A quantum dot of 13 unit cubes in two layers

Layer 1:
A B C ·
· D E F
G H I ·

Layer 2:
· · J ·
· K L ·
· M · ·

Layers are stacked along z, with x to the right and y up the page. Bound the lowest eigenvalue λ of the continuum −∇² in the union of A to M, with ψ = 0 on its surface. Where is the coarse lower bound's slack?

Bounds are rounded outwards (lower ones down, upper ones up). Gaps come from the printed bounds.

Enlarging the dot lowers λ, so the enclosing 4×3×2 box gives λ ≥ π²(1/16 + 1/9 + 1/4) ≥ 4.180. The ball of the same volume 13, with a radius just under 1.4587, lies lower too (Faber–Krahn), so λ ≥ π²/1.4587² ≥ 4.638. Along a wall-to-wall chord of length ℓ, the kinetic energy is at least π²/ℓ² per unit probability. Summed over the axis-parallel chords through a point, 1/ℓ² is 1/9 + 1/9 + 1/4 = 17/36 in C, D, E and H; 1/4 + 1/4 + 1/4 = 3/4 in K and L; 1/9 + 1/9 + 1 = 11/9 in B and I; 1/4 + 1/4 + 1 = 3/2 in J and M; 1/9 + 1 + 1 = 19/9 in A, F and G. So λ ≥ 17π²/36 ≥ 4.660.

A plane section, which costs at least its own lowest level (certified separately), can replace two of the chords. Each cube then pays for its section and for the chord normal to it.

normal | sections and their lower bounds | a cheapest cube | λ ≥
x | BDHKM, CEIJL 4.69; A, F, G 19.73 | B: 4.69 + π²/9 | 5.78
y | DEFKL 4.69; GHIM 8.10; ABCJ 9.35 | D: 4.69 + π²/9 | 5.78
z | ABCDEFGHI 3.13; JKLM 8.58 | C: 3.13 + π²/4 | 5.59

The inscribed 2×3×1 box BCDEHI gives λ ≤ 49π²/36 ≤ 13.44. A better trial state mixes the normalized ground states of four boxes, each extended by zero: u₁ on BCDEHI (2×3×1, level 13.44), u₂ on CEJL (1×2×2, level 14.81), u₃ on DEKL (2×1×2, level 14.81) and u₄ on DHKM (1×2×2, level 14.81). Where they overlap, (∫uᵢuⱼ, ∫∇uᵢ·∇uⱼ) is (0.291, 1.77) for u₁u₂ and u₁u₄; (0.429, 2.60) for u₁u₃; (0.360, 2.67) for u₂u₃ and u₃u₄. These are rounded to the safe side, and ψ = 10u₁ + 5u₂ + 7u₃ + 5u₄ has ∫ψ² ≥ 367.66 and ∫|∇ψ|² ≤ 3901.99, so λ ≤ 10.62.

Hersch's method gives each shared face its own number p, and adds p∫ψ² over that face to the energy on one side and −p∫ψ² on the other, which changes nothing in total. Each cube then separates into intervals with these Robin coefficients at their ends (∞ at walls), and λ is at least the lowest cube's level. The table gives each interval's two coefficients and its ground state, with rounded constants and coordinates measured within the cube, and adds up the exact levels, each rounded down.

cube | x ends: ground state | y | z | level ≥
A | (∞, −3.4): sinh(3.39x) | (∞, ∞): sin(πy) | (∞, ∞): sin(πz) | −11.51 + 9.86 + 9.86 = 8.21
B | (3.4, −1): sinh(0.751x + 0.22) | (−1.4, ∞): sinh(1.14(1−y)) | (∞, ∞): sin(πz) | −0.57 − 1.31 + 9.86 = 7.98
C | (1, ∞): sin(2.03(1−x)) | (−1.1, ∞): sinh(0.553(1−y)) | (∞, 0.9): sin(1.99z) | 4.11 − 0.31 + 3.97 = 7.77
D | (∞, 0): sin(πx/2) | (0.6, 1.4): cos(1.27y − 0.44) | (∞, 0.7): sin(1.92z) | 2.46 + 1.62 + 3.68 = 7.76
E | (0, 3.4): cos(1.22x) | (1.8, 1.1): cos(1.51y − 0.87) | (∞, 0.9): sin(1.99z) | 1.50 + 2.26 + 3.97 = 7.73
F | (−3.4, ∞): sinh(3.39(1−x)) | (∞, ∞): sin(πy) | (∞, ∞): sin(πz) | −11.51 + 9.86 + 9.86 = 8.21
G | (∞, −3.4): sinh(3.39x) | (∞, ∞): sin(πy) | (∞, ∞): sin(πz) | −11.51 + 9.86 + 9.86 = 8.21
H | (3.4, 0.7): sin(1.56x + 0.43) | (∞, −0.6): sin(1.05y) | (∞, 1.1): sin(2.06z) | 2.43 + 1.10 + 4.24 = 7.77
I | (−0.7, ∞): sin(0.921(1−x)) | (∞, −1.8): sinh(1.68y) | (∞, ∞): sin(πz) | 0.84 − 2.82 + 9.86 = 7.88
J | (∞, ∞): sin(πx) | (−1.7, ∞): sinh(1.55(1−y)) | (−0.9, ∞): sin(0.542(1−z)) | 9.86 − 2.42 + 0.29 = 7.73
K | (∞, −0.1): sin(1.50x) | (1.5, ∞): sin(2.17(1−y)) | (−0.7, ∞): sin(0.921(1−z)) | 2.26 + 4.72 + 0.84 = 7.82
L | (0.1, ∞): sin(1.63(1−x)) | (∞, 1.7): sin(2.22y) | (−0.9, ∞): sin(0.542(1−z)) | 2.66 + 4.94 + 0.29 = 7.89
M | (∞, ∞): sin(πx) | (∞, −1.5): sinh(1.29y) | (−1.1, ∞): sinh(0.553(1−z)) | 9.86 − 1.66 − 0.31 = 7.89

Hence λ ≥ 7.73, set by E and J, which beats the planes' 5.78. Subdividing tightens this. Each row below uses the optimal p on its grid for the lower bound, and Rayleigh–Ritz with piecewise triquadratic functions for the upper one. Graded parts grow as 1:3:5 from both ends.

parts per side | numbers p | functions | lower | upper | gap/upper | time
1 | 17 | 35 | 7.81 | 9.23 | 15% | 10 ms
2 equal | 224 | 519 | 8.14 | 8.99 | 9.5% | 40 ms
4 equal | 2144 | 5327 | 8.46 | 8.89 | 4.8% | 0.4 s
4 graded | 2144 | 5327 | 8.57 | 8.86 | 3.3% | 0.4 s
6 graded | 7632 | 19415 | 8.69 | 8.84 | 1.7% | 4.8 s

With undivided cubes, the best p makes all 13 levels equal, and their Lagrange multipliers act as probabilities. On the best trial state the 13 inequalities have a total slack of 8.84 − 7.81 ≈ 1.0. The shares, uncertified, are:

cube | multiplier | trial probability | slack
E | 26.4% | 29.0% | 21.9%
D | 20.9% | 24.3% | 16.0%
L | 12.5% | 11.0% | 15.7%
K | 11.6% | 10.1% | 15.6%
H | 7.9% | 7.3% | 10.0%
C | 6.6% | 6.9% | 6.9%
I | 3.2% | 3.2% | 3.5%
B | 3.2% | 3.1% | 3.5%
J | 3.3% | 2.3% | 2.6%
M | 3.4% | 2.3% | 2.7%
F | 0.7% | 0.4% | 1.0%
G | 0.3% | 0.1% | 0.5%
A | <0.1% | <0.1% | 0.1%